Exactly solvable pieces for the spin-1/2 Heisenberg model on the J₁–J₂ honeycomb lattice, J = (−1, 1/3)

Spins 1/2 sit on the infinite J₁–J₂ honeycomb lattice. Its 2D cell has two sites (A1, A2), and A2(−1,0) is A2 shifted by (−1,0) cells. Each cell's nine bonds form two symmetry classes:
class 1, J₁ = −1: A1–A2, A1–A2(−1,0), A1–A2(0,−1) (first neighbours, making a connected net)
class 2, J₂ = 1/3: A1–A1(1,0), A1–A1(0,1), A1–A1(1,−1), A2–A2(1,0), A2–A2(0,1), A2–A2(1,−1) (second neighbours, making separate nets)
H = Σ J Sᵢ·Sⱼ counts each bond once, with ħ = 1. Bound the ground-state energy per site, e.

Decimal bounds are rounded outwards (lower ones down, upper ones up). Gaps and percentages come from the printed numbers.

Let cₖ be the mean of ⟨S·S⟩ over class k. The classes have 3/2 and 3 bonds per site, so e = −(3/2)c₁ + c₂. An operator inequality on a small piece, averaged over its symmetry copies, constrains c₁ and c₂ in any state. Minimizing e under such constraints gives a lower bound. A piece's sites are numbered as listed, and a sum of spins shares its letter with its quantum number.

Single bonds allow −3/4 ≤ c₁, c₂ ≤ 1/4, so e ≥ −9/8, with the optimum c = (1/4, −3/4).

Stars.
(a) On the six-arm star {A1, A1(1,0), A1(−1,0), A1(0,1), A1(0,−1), A1(1,−1), A1(−1,1)}, K = S₂+…+S₇ and T = S₁+K give S₁·K = (1/2)T(T+1) − (1/2)K(K+1) − 3/8, with minimum −2 at (K, T) = (3, 5/2) (next −3/2 at (2, 3/2), then −1 at (1, 1/2)). Its six bonds of class 2 give 6c₂ ≥ −2, which the last optimum's −9/2 violates.
By c₁ ≤ 1/4 and (a), e = (3/2)(−c₁) + (1/6)(6c₂) ≥ −3/8 − 1/3 = −17/24, now at c = (1/4, −1/3).

Simplices.
(b) On the triangle {A1, A1(1,0), A1(1,−1)}, T = S₁+S₂+S₃ gives S₁·S₂ + S₁·S₃ + S₂·S₃ = (1/2)T(T+1) − 9/8, with minimum −3/4 at T = 1/2 (next 3/4 at 3/2). Its three bonds of class 2 give 3c₂ ≥ −3/4, which the last optimum's −1 violates.
By c₁ ≤ 1/4 and (b), e = (3/2)(−c₁) + (1/3)(3c₂) ≥ −3/8 − 1/4 = −5/8, now at c = (1/4, −1/4).

Complete multipartite pieces.
(c) On the square {A1, A1(1,0), A1(0,1), A1(1,−1)} (opposite corners first), K = S₁+S₂, L = S₃+S₄ and T = K+L give K·L = (1/2)T(T+1) − (1/2)L(L+1) − (1/2)K(K+1), with minimum −2 at (K, L, T) = (1, 1, 0) (next −1 at (1, 1, 1)). Its four bonds of class 2 give 4c₂ ≥ −2, which the last optimum's −1 satisfies.
They gain nothing, as c = (1/4, −1/4) still satisfies all 3 inequalities kept for these pieces. The others are 2c₁ + 4c₂ ≥ −5/2, from equal weights on the complete bipartite graph of 2 + 3 sites {A1, A1(1,0), A2, A1(0,1), A1(1,−1)}; and 4c₁ + 4c₂ ≥ −2, from equal weights on the square pyramid {A2, A1, A2(1,−1), A1(1,0), A2(0,−1)}.

Pieces with weighted inner bonds.
(d) On the tetrahedron {A1, A2, A2(−1,0), A2(0,−1)}, K = S₂+S₃+S₄ and T = S₁+K give −3S₁·K + S₂·S₃ + S₂·S₄ + S₃·S₄ = −(3/2)T(T+1) + 2K(K+1), with minimum −3/2 at (K, T) = (1/2, 1) and (3/2, 2) (next 3/2 at (1/2, 0), then 9/2 at (3/2, 1)). Its bonds 1–2, 1–3, 1–4 (class 1) and 2–3, 2–4, 3–4 (class 2), counted with their weights, give −9c₁ + 3c₂ ≥ −3/2, which the last optimum's −3 violates.
(e) On the three-triangle windmill {A1, A1(1,0), A1(0,1), A1(−1,0), A1(−1,1), A1(0,−1), A1(1,−1)}, K = S₂+S₃, L = S₄+S₅, M = S₆+S₇, N = K+L+M and T = S₁+N give 2S₁·N + S₆·S₇ + S₄·S₅ + S₂·S₃ = T(T+1) − N(N+1) + (1/2)M(M+1) + (1/2)L(L+1) + (1/2)K(K+1) − 3, with minimum −13/4 at (K, L, M, N, T) = (0, 0, 1, 1, 1/2), (0, 1, 1, 2, 3/2) and (1, 1, 1, 3, 5/2) (next −9/4), up to swapping like groups of sites. Its nine bonds of class 2, counted with their weights, give 15c₂ ≥ −13/4, which the last optimum's −15/4 violates.
By (d) and (e), e = (1/6)(−9c₁ + 3c₂) + (1/30)(15c₂) ≥ −1/4 − 13/120 = −43/120, now at c = (17/180, −13/60).

Trial states give upper bounds.
Point the spins in a plane, with A1 at 0°, A2 at 0°, and turn them by 75° and 285° per cell along the two axes. Then c₁ = (1/12)cos 0° + (1/6)cos 75° and c₂ = (1/6)cos 75° + (1/12)cos 150°, so e ≤ −0.2187.
Put the whole cell up, reversing with each step along the second axis. Then 1 of 3 and 4 of 6 bonds are antiparallel, so c = (1/12, −1/12) and e ≤ −5/24 < −0.2083.
On each antiparallel bond of class 2, with i up and j down, now apply exp(−2iθ SˣᵢSʸⱼ), and write s = sin θ, u = cos θ. These gates commute, and a partner of spin S shortens a site's mean spin by u^(2S). Summing 2S over a site's partners gives m = 4. With g = uᵐ⁻¹, a gated bond's ⟨S·S⟩ is multiplied by gᵢgⱼ + s(gᵢ + gⱼ), and any other's by u^(2S) for each partner that its ends don't share:
  c₁ = (1/12)u⁸
  c₂ = (1/12)u⁴ − (1/6)u⁶ − (1/3)su³
At s = 0.19, c ≈ (0.0719, −0.1318) and e ≤ −0.2396.

Each row keeps the pieces above it, except in the last column. Gaps run from the exact fractions above to the −0.2396 of the gated state, relative to its magnitude.
pieces added | inequalities kept for these pieces (the strongest for each left side) | e ≥ | gap | e ≥ from these and single bonds
single bonds | 4 | −1.1250 | 370% | −1.1250
stars | 7 | −0.7084 | 196% | −0.7084
simplices | 3 | −0.6250 | 161% | −0.6250
complete multipartite pieces | 3 | −0.6250 | 161% | −0.8750
pieces with weighted inner bonds | 59 | −0.3584 | 50% | −0.3584
The last column also rests on:
  for complete multipartite pieces, e = (3/2)(−c₁) + (1/4)(4c₂) ≥ −3/8 − 1/2 = −7/8
Of the inequalities kept in all rows together, 65 aren't printed above, as no bound in the table needs them.

So −0.3584 ≤ e ≤ −0.2396. The gated state leaves slack 0.4575 in (d) and 1.2730 in (e). Multiplied by 1/6 and 1/30, that is 64% and 36% of the gap of 0.1188. With e ≤ −0.2396, single bonds and the lettered inequalities force 0.015 ≤ c₁ ≤ 0.174; −0.217 ≤ c₂ ≤ 0.021.

Varying J₂ alone needs no new inequality. The bound is then a broken line:
J₂ | optimal c | e ≥
0 to 1/6 | (1/4, 1/4) | −3/8 + (3/4)J₂
1/6 to 2 | (17/180, −13/60) | −17/120 − (13/20)J₂
From J₂ = 0 to 1/6 the bound equals the energy of the fully polarized state, which is therefore a ground state there.